Ising chain, with J₁, J₂, J₄, K and h

An infinite chain has spins σ = ±1. The energy is the sum over i of w = J₁σᵢ₋₁σᵢ + J₂σᵢ₋₂σᵢ + J₄σᵢ₋₄σᵢ + Kσᵢ₋₂σᵢ₋₁σᵢ − hσᵢ. Bound the least energy per site, E₀, over all sequences, for (J₁, J₂, J₄, K, h) = (2, 1, 2, −1, 5), (−8, 5, 5, 2, 7) and (2, 1, −3, 1, 5).

A sequence is a walk v → v′ on 16 states, the last four symbols, and w(x) is the cost of appending x. For any function u, u(v′) − u(v) telescopes, so E₀ ≥ min [w + u(v′) − u(v)] over all steps. Any cycle's mean cost is an upper bound, and the best u reaches the minimum mean cycle.

For (2, 1, 2, −1, 5), no step is cheaper than appending + to −+−−, so E₀ ≥ −2 − 1 − 2 − 1 − 5 = −11.

v | w(+) | w(−)
++++ | −1 | 1
+++− | −3 | 3
++−+ | −1 | 1
++−− | −7 | 7
+−++ | −1 | 1
+−+− | −3 | 3
+−−+ | −1 | 1
+−−− | −7 | 7
−+++ | −5 | 5
−++− | −7 | 7
−+−+ | −5 | 5
−+−− | −11 | 11
−−++ | −5 | 5
−−+− | −7 | 7
−−−+ | −5 | 5
−−−− | −11 | 11

Write the state as abde. A linear program finds the best polynomial u of each degree.
Karp's algorithm finds the cycle (++−+−−+−), which gives E₀ ≤ −3. Gaps are relative to the full range of the energy per site, from the minimum to the maximum mean cycle, 14.
Degree 1, 4 coefficients: u = 3e gives E₀ ≥ −5, a gap of 14%.
Degree 2, 10 coefficients: u = a + b + 2d + 3e − de gives E₀ ≥ −3. Then no excess Δ = w + u(v′) − u(v) + 3 is negative:

v | u | Δ(+) | Δ(−)
++++ | 6 | 2 | 0
+++− | 2 | 2 | 0
++−+ | 4 | 2 | 0
++−− | −4 | 2 | 8
+−++ | 4 | 2 | 0
+−+− | 0 | 2 | 0
+−−+ | 2 | 2 | 0
+−−− | −6 | 2 | 8
−+++ | 4 | 0 | 6
−++− | 0 | 0 | 6
−+−+ | 2 | 0 | 6
−+−− | −6 | 0 | 14
−−++ | 2 | 0 | 6
−−+− | −2 | 0 | 6
−−−+ | 0 | 0 | 6
−−−− | −8 | 0 | 14

Δ vanishes along −−+− → −+−+ → +−++ → −++− → ++−+ → +−+− → −+−− → +−−+ → −−+−, which repeats (++−+−−+−), so E₀ = (−J₁ − 2J₄)/2 = −3. No other cycle ties. A cheapest fault, …(++−+−−+−) ++−++−+−−+− (++−+−−+−)…, pays 2 on ++−+ → +−++. Now vary J₂ alone. As E₀ is concave, certificates at the crossings and limits (not shown) prove the whole table.

a ground state | E₀ | range
(+) | J₂ − 2 | J₂ ≤ −1
(++−+−−+−) | −3 | −1 ≤ J₂ ≤ 3
(++−) | (−6 − J₂)/3 | 3 ≤ J₂ ≤ 6
(++−−) | 2 − J₂ | J₂ ≥ 6

For (−8, 5, 5, 2, 7), no step is cheaper than appending + to −+−+, so E₀ ≥ −8 − 5 − 5 − 2 − 7 = −27.

v | w(+) | w(−)
++++ | −3 | 3
+++− | 9 | −9
++−+ | −17 | 17
++−− | 3 | −3
+−++ | −3 | 3
+−+− | 9 | −9
+−−+ | −17 | 17
+−−− | 3 | −3
−+++ | −13 | 13
−++− | −1 | 1
−+−+ | −27 | 27
−+−− | −7 | 7
−−++ | −13 | 13
−−+− | −1 | 1
−−−+ | −27 | 27
−−−− | −7 | 7

Karp's algorithm finds the cycle (++++−−−−), which gives E₀ ≤ −9. Gaps are relative to the full range, 27.
Degree 1, 4 coefficients: u = 9d/2 gives E₀ ≥ −18, a gap of 33%.
Degree 2, 10 coefficients: u = (5a + 5b + 9d + 5e − ad − be + 8de)/2 gives E₀ ≥ −9. Then no excess Δ = w + u(v′) − u(v) + 9 is negative:

v | u | Δ(+) | Δ(−)
++++ | 15 | 6 | 0
+++− | 3 | 14 | 0
++−+ | −1 | 4 | 24
++−− | 3 | 4 | 0
+−++ | 11 | 6 | 0
+−+− | −3 | 14 | 0
+−−+ | −5 | 4 | 24
+−−− | −3 | 4 | 0
−+++ | 11 | 0 | 14
−++− | −1 | 8 | 14
−+−+ | −7 | 0 | 40
−+−− | −3 | 0 | 16
−−++ | 7 | 0 | 14
−−+− | −7 | 8 | 14
−−−+ | −11 | 0 | 40
−−−− | −9 | 0 | 16

Δ vanishes along −−−− → −−−+ → −−++ → −+++ → ++++ → +++− → ++−− → +−−− → −−−−, which repeats (++++−−−−), so E₀ = (J₁ − 2J₄)/2 = −9. No other cycle ties. A cheapest fault, …(++++−−−−) ++++−−−++++−−−− (++++−−−−)…, pays 4 on +−−− → −−−+. Now vary J₂ alone.

a ground state | E₀ | range
(+) | J₂ − 8 | J₂ ≤ −1
(++++−−−−) | −9 | −1 ≤ J₂ ≤ 9
(++++−−) | (−18 − J₂)/3 | 9 ≤ J₂ ≤ 33/2
(++−−) | 5 − J₂ | J₂ ≥ 33/2

For (2, 1, −3, 1, 5), no step is cheaper than appending + to +++−, so E₀ ≥ −2 + 1 − 3 − 1 − 5 = −10.

v | w(+) | w(−)
++++ | −4 | 4
+++− | −10 | 10
++−+ | −8 | 8
++−− | −10 | 10
+−++ | −4 | 4
+−+− | −10 | 10
+−−+ | −8 | 8
+−−− | −10 | 10
−+++ | 2 | −2
−++− | −4 | 4
−+−+ | −2 | 2
−+−− | −4 | 4
−−++ | 2 | −2
−−+− | −4 | 4
−−−+ | −2 | 2
−−−− | −4 | 4

Karp's algorithm finds the cycle (+++−), which gives E₀ ≤ −6. Gaps are relative to the full range, 10.
Degree 1, 4 coefficients: u = (−7a − 7b − 5d)/3 gives E₀ ≥ −20/3, a gap of 6.7%.
Degree 2, 10 coefficients: u = (9e + 2ab + 6ad + 5ae − 7a)/4 gives E₀ ≥ −6. Then no excess Δ = w + u(v′) − u(v) + 6 is negative:

v | u | Δ(+) | Δ(−)
++++ | 15/4 | 2 | 3
+++− | −13/4 | 0 | 13
++−+ | 3/4 | 0 | 9
++−− | −25/4 | 2 | 15
+−++ | 11/4 | 0 | 6
+−+− | −17/4 | 4 | 22
+−−+ | −1/4 | 0 | 14
+−−− | −29/4 | 8 | 26
−+++ | 3/4 | 11 | 0
−++− | −5/4 | 4 | 5
−+−+ | 15/4 | 3 | 0
−+−− | 7/4 | 0 | 1
−−++ | 7/4 | 7 | 1
−−+− | −1/4 | 6 | 12
−−−+ | 19/4 | 1 | 3
−−−− | 11/4 | 4 | 10

Δ vanishes along +++− → ++−+ → +−++ → −+++ → +++−, which repeats (+++−), so E₀ = (2J₄ − K − h)/2 = −6. No other cycle ties. A cheapest fault, …(+++−) ++−+++− (+++−)…, pays 6 on +−++ → −++− and 4 on −++− → ++−+, or 10 in all. Now vary h ≥ 0 alone.

a ground state | E₀ | range
(+−) | −4 | 0 ≤ h ≤ 1
(+++−) | (−7 − h)/2 | 1 ≤ h ≤ 9
(+) | 1 − h | h ≥ 9